Proving Temple's hypothesis for ¹Σ⁺, ³Σ⁺ and ³Π in LiH₂³⁺ (line with spacings R and 2R, R = 1.25 bohr)

Two electrons move in the continuum around fixed nuclei: H(1), Li and H(2) lie on a line in that order, with spacings R and 2R, where R = 1.25. In atomic units Ĥ = h₁ + h₂ + 1/r₁₂, with h = −∇²/2 − 1/r_H(1) − 3/r_Li − 1/r_H(2). Energies omit the nuclear repulsion, 3/1.25 + 3/2.5 + 1/3.75 ≈ 3.867. The point group is C∞v, of whose rotations about the z axis only multiples of 45° are used to sort the states. In each of the sectors ¹Σ⁺ (totally symmetric), ³Σ⁺ and ³Π (transforming like x), the levels are E₀ ≤ E₁ ≤ …, with each multiplet counted once. How much repulsion must a bound on E₁ keep for Temple's inequality to bound E₀?

Bounds are rounded outwards (lower ones and ρ down, upper ones up). Gaps and widths come from the printed numbers, and the gaps are rounded up.

For a normalized ψ of K symmetrized correlated Gaussians, λ = ⟨Ĥ⟩ is an upper bound and r = (Ĥ − λ)ψ is the residual. If λ < ρ ≤ E₁, then (Ĥ − E₀)(Ĥ − ρ) ≥ 0, which gives Temple's E₀ ≥ λ − ‖r‖²/(ρ − λ). Even with half its kinetic energy, h is certified to stay above −11. So with T the electrons' kinetic energy and any s > 0, Ĥ + c ≥ (T + s)/2 for c = 22 + s/2. Dividing the product by Ĥ + c discounts the residual's short wavelengths, and gives the weighted bound E₀ ≥ λ − μ(ρ + c)/(ρ − λ) for a certified μ ≥ 2⟨r|(T + s)⁻¹|r⟩. Both norms are rounded up far enough to cover the rounding of λ.

The states of h below −0.62 are counted by the eigenvalues above 1 of its Birman–Schwinger kernel. Expanding that in 1950 Sturmians, with a bound on the rest, shows that eigenvalue number 31 is at most 0.953, so there are only 30: 10×σ + 6×π + 3×δ + φ. Gaussian orbitals |i⟩ approximate those, and 6×σ + 3×π + δ more, marked °, allow for correlation. Bounds on their residuals prove h ≥ Σ eᵢ|i⟩⟨i| − 0.62(1 − P), where P projects on all 44. These are the main ones used below, with their radius about the centre of charge, their mean inverse distance from each kind of centre (which shows where they sit) and their e:

orbital | √⟨r²⟩ | ⟨1/r_H(1)⟩ | ⟨1/r_Li⟩ | ⟨1/r_H(2)⟩ | e
1σ | 0.642 | 0.82 | 2.99 | 0.40 | −5.709
2σ | 1.64 | 1.38 | 0.92 | 0.33 | −2.576
3σ | 1.93 | 0.44 | 0.74 | 0.77 | −2.153
1π | 1.60 | 0.63 | 0.85 | 0.36 | −2.077
4σ | 2.4 | 0.43 | 0.56 | 0.82 | −1.572
2π | 2.6 | 0.44 | 0.46 | 0.43 | −1.269
5σ | 2.9 | 0.51 | 0.51 | 0.36 | −1.212
6σ | 3.6 | 0.47 | 0.46 | 0.29 | −1.115
3π | 3.4 | 0.37 | 0.44 | 0.27 | −1.079
4π | 3.7 | 0.33 | 0.32 | 0.35 | −0.819
5π | 4.9 | 0.26 | 0.27 | 0.25 | −0.726
10σ | 6.0 | 0.27 | 0.27 | 0.18 | −0.656
12σ° | 3.6 | 0.44 | 0.60 | 0.42 | −0.271
7π° | 3.2 | 0.72 | 0.60 | 0.30 | −0.237
8π° | 2.8 | 0.59 | 0.83 | 0.37 | −0.139
14σ° | 3.0 | 1.00 | 1.06 | 0.31 | −0.053

Without repulsion a configuration has its bare energy, the sum of its e. A state with an electron outside P is only known to lie above −5.709 − 0.62 = −6.329, a ceiling on every bound from these orbitals. Bazley's projection restores part of the repulsion: by Cauchy–Schwarz, 1/r₁₂ is at least the operator that is (Q r₁₂ Q)⁻¹ on a set Q of configurations and 0 elsewhere, so that replacement lowers every level. A bound is set either by an eigenvalue of the matrix inside Q or by something left outside. Q starts from the lowest two configurations. Each later step adds the lowest one outside if that holds the bound down, and otherwise the one that gains most at that step. The first few give a certificate: with their bare energies D on a diagonal and a rounded matrix M ≥ Q r₁₂ Q, completing squares in D + M⁻¹ − x leaves as many negative ones as there are eigenvalues below x. That is done with the exact M⁻¹ and shown rounded, without terms under 0.0005, and rounding M and x can leave it a little below the table's row for the same configurations. The conclusions use each table's last row, and not these short certificates. Each table also shows how far below λ the two bounds on E₀ fall with that ρ, rounded up.

¹Σ⁺ has 16·17/2 (σ⊗σ) + 9·10/2 (π⊗π) + 4·5/2 (δ⊗δ) + 1·2/2 (φ⊗φ) = 192 configurations. With K = 256 (27 s), λ = −9.70077778, ‖r‖² = 0.300, s = 5, c = 24.5 and μ = 5.71×10⁻⁷.

added to Q | its bare energy | ρ set by | ρ | ρ − λ | Temple gap | weighted gap
nothing |  | 1σ 2σ | −8.285 | 1.41577778 | 0.212 | 0.00000654
(1σ)² | −5.709 − 5.709 = −11.418 | 1σ 2σ | −8.285 | 1.41577778 | 0.212 | 0.00000654
1σ 2σ | −5.709 − 2.576 = −8.285 | 1σ 3σ | −7.862 | 1.83877778 | 0.164 | 0.00000517
1σ 3σ | −5.709 − 2.153 = −7.862 | Q's matrix | −7.561 | 2.13977778 | 0.141 | 0.00000453
1σ 5σ | −5.709 − 1.212 = −6.921 | Q's matrix | −7.548 | 2.15277778 | 0.140 | 0.00000450
1σ 14σ° | −5.709 − 0.053 = −5.762 | Q's matrix | −7.536 | 2.16477778 | 0.139 | 0.00000448
1σ 6σ | −5.709 − 1.115 = −6.824 | Q's matrix | −7.527 | 2.17377778 | 0.139 | 0.00000446
all 192 |  | Q's matrix | −7.469 | 2.23177778 | 0.135 | 0.00000436

Dropping the repulsion already gives ρ > λ. For the first three, with x = −7.562:

rows of M | rows of M⁻¹, to four decimals | diagonal of D + M⁻¹ − x
0.732  −0.114  −0.187 | 1.4186  0.1165  0.1342 | −2.4374
−0.114  1.407  −0.016 | 0.1165  0.7204  0.0167 | −0.0026
−0.187  −0.016  1.990 | 0.1342  0.0167  0.5153 | 0.2153

The quadratic form is about −2.437(v₁ − 0.048v₂ − 0.055v₃)² + 0.223(v₃ + 0.104v₂)² + 0.0005v₂². Outside Q nothing is below 1σ 4σ at −7.281, so E₁ ≥ −7.562, against the table's −7.561.

³Σ⁺ has 16·15/2 (σ⊗σ) + 9·8/2 (π⊗π) + 4·3/2 (δ⊗δ) = 162 configurations. With K = 256 (28 s), λ = −7.558093, ‖r‖² = 0.380, s = 5, c = 24.5 and μ = 7.02×10⁻⁶.

added to Q | its bare energy | ρ set by | ρ | ρ − λ | Temple gap | weighted gap
nothing |  | 1σ 3σ | −7.862 | −0.303907 | no bound | no bound
1σ 2σ | −5.709 − 2.576 = −8.285 | Q's matrix | −7.632 | −0.073907 | no bound | no bound
1σ 3σ | −5.709 − 2.153 = −7.862 | Q's matrix | −7.367 | 0.191093 | 1.99 | 0.000630
1σ 6σ | −5.709 − 1.115 = −6.824 | Q's matrix | −7.359 | 0.199093 | 1.91 | 0.000605
1σ 5σ | −5.709 − 1.212 = −6.921 | Q's matrix | −7.355 | 0.203093 | 1.88 | 0.000593
1σ 12σ° | −5.709 − 0.271 = −5.980 | Q's matrix | −7.352 | 0.206093 | 1.85 | 0.000585
1σ 10σ | −5.709 − 0.656 = −6.365 | Q's matrix | −7.350 | 0.208093 | 1.83 | 0.000579
all 162 |  | Q's matrix | −7.329 | 0.229093 | 1.66 | 0.000527

In this order it takes two configurations to lift ρ above λ. For the first three, with x = −7.359:

rows of M | rows of M⁻¹, to four decimals | diagonal of D + M⁻¹ − x
1.531  −0.028  −0.220 | 0.6602  0.0184  0.0463 | −0.2658
−0.028  2.022  −0.405 | 0.0184  0.5076  0.0636 | 0.0046
−0.220  −0.405  3.296 | 0.0463  0.0636  0.3143 | 0.8493

The quadratic form is about 0.849(v₃ + 0.055v₁ + 0.075v₂)² − 0.268(v₁ − 0.056v₂)² + 0.0006v₂². Outside Q nothing is below 1σ 4σ at −7.281, so E₁ ≥ −7.359.

³Π has 16·9 (σ⊗π) + 9·4 (π⊗δ) + 4·1 (δ⊗φ) = 184 configurations. With K = 256 (22 s), λ = −7.08838, ‖r‖² = 0.706, s = 5, c = 24.5 and μ = 4.83×10⁻⁵. This ψ also reaches ³Φ, which Bazley's bound puts above −6.329.

added to Q | its bare energy | ρ set by | ρ | ρ − λ | Temple gap | weighted gap
nothing |  | 1σ 2π | −6.978 | 0.11038 | 6.40 | 0.00767
1σ 1π | −5.709 − 2.077 = −7.786 | 1σ 2π | −6.978 | 0.11038 | 6.40 | 0.00767
1σ 2π | −5.709 − 1.269 = −6.978 | 1σ 3π | −6.788 | 0.30038 | 2.36 | 0.00285
1σ 3π | −5.709 − 1.079 = −6.788 | Q's matrix | −6.586 | 0.50238 | 1.41 | 0.00173
1σ 5π | −5.709 − 0.726 = −6.435 | Q's matrix | −6.580 | 0.50838 | 1.39 | 0.00171
1σ 8π° | −5.709 − 0.139 = −5.848 | Q's matrix | −6.576 | 0.51238 | 1.38 | 0.00169
1σ 7π° | −5.709 − 0.237 = −5.946 | Q's matrix | −6.573 | 0.51538 | 1.37 | 0.00169
all 184 |  | Q's matrix | −6.566 | 0.52238 | 1.36 | 0.00166

Dropping the repulsion already gives ρ > λ. For the first three, with x = −6.587:

rows of M | rows of M⁻¹, to four decimals | diagonal of D + M⁻¹ − x
1.589  −0.090  −0.454 | 0.6568  0.0174  0.0928 | −0.5422
−0.090  2.557  0.157 | 0.0174  0.3927  −0.0169 | 0.0017
−0.454  0.157  3.184 | 0.0928  −0.0169  0.3281 | 0.1271

The quadratic form is about −0.542(v₁ − 0.032v₂ − 0.171v₃)² + 0.143(v₃ − 0.097v₂)² + 0.0009v₂². Outside Q nothing is below 1σ 4π at −6.528, so E₁ ≥ −6.587, against the table's −6.586.

Below, E₀ is enclosed by λ and the smallest gap. Separate Ritz calculations bound E₁ from above. The width of E₀'s enclosure is given relative to the ionization energy (the ion's ground energy, from a separate trial function, less this level's upper bound: −5.708 + 9.700 = 3.992 for ¹Σ⁺, −5.708 + 7.558 = 1.850 for ³Σ⁺, −5.708 + 7.088 = 1.380 for ³Π).

sector | leading configurations of E₀ → E₁ (uncertified) | E₀ | width | E₁ | E₁ − E₀
¹Σ⁺ | (1σ)² (96%) → 1σ 2σ (85%) | [−9.70078214, −9.70077778] | 0.00011% | [−7.469, −7.444] | [2.231, 2.257]
³Σ⁺ | 1σ 2σ (97%) → 1σ 3σ (95%) | [−7.558620, −7.558093] | 0.028% | [−7.329, −7.324] | [0.229, 0.235]
³Π | 1σ 1π (94%) → 1σ 2π (92%) | [−7.09004, −7.08838] | 0.12% | [−6.566, −6.556] | [0.522, 0.535]

The second Ritz value of ψ's Gaussians, −7.435 in ¹Σ⁺ and −6.553 in ³Π, is above E₁ and would be a false ρ. The lowest triplet is ³Σ⁺, as the same methods give ³Π ≥ −7.09004, ³Δ ≥ −6.453 and at least −6.329 in every other sector.